Bound states of a waveguide junction with three leads

← A →
· ↓ ·

The lettered column is 5 wide, and the row is 4 high. Each arrow continues its row or column to infinity. With hard walls, bound the eigenvalues λₙ of −∇² below the continuum.

Bounds are rounded outwards (lower ones down, upper ones up). Gaps and percentages come from the printed numbers.

The leads are 4 and 5 wide, so the continuum's edge is π²/25 = 0.3947842. Cutting off the leads and separating these pieces, with Neumann conditions on all sides that aren't entirely wall, can only lower any level that lies below the edge:

piece | size | hard on | levels/π²
A | 5×4 | top | 0 + (1/8)² = 1/64; too high: (1/5)² + (1/8)² = 89/1600

With one value below 1/25, at most one level lies there. Hard walls around A give 41/400, too high to show binding.

Cut each lead off. A hard wall at the cut raises the levels. A Robin wall with the coefficient κ = √(t − ε), where t is that lead's threshold, can only lower any level that lies below the energy ε. With ε at the edge, finite elements (Lehmann–Goerisch from below, Ritz from above) bracket the count:

lead kept, in widths | Robin levels ≥ | hard levels ≤ | count | time
0 | 0.2872, 0.8497 | 1.012 | 0 to 1 | 0.2 s
1/2 | 0.3754, 0.7209 | 0.4766 | 0 to 1 | 0.2 s
3/2 | 0.3835, 0.4746 | 0.3999 | 0 to 1 | 0.3 s

Putting ε at the level gives the lower bound below, and trial tails that decay at the rate κ give the upper one. Binding is the edge minus the upper bound.

n | widest lead's κ | lower | upper | binding/edge | gap/binding
1 | 0.08311 | 0.387863 | 0.387872 | 1.75% | 0.13%

So exactly one level lies below the edge, and the hard walls miss it.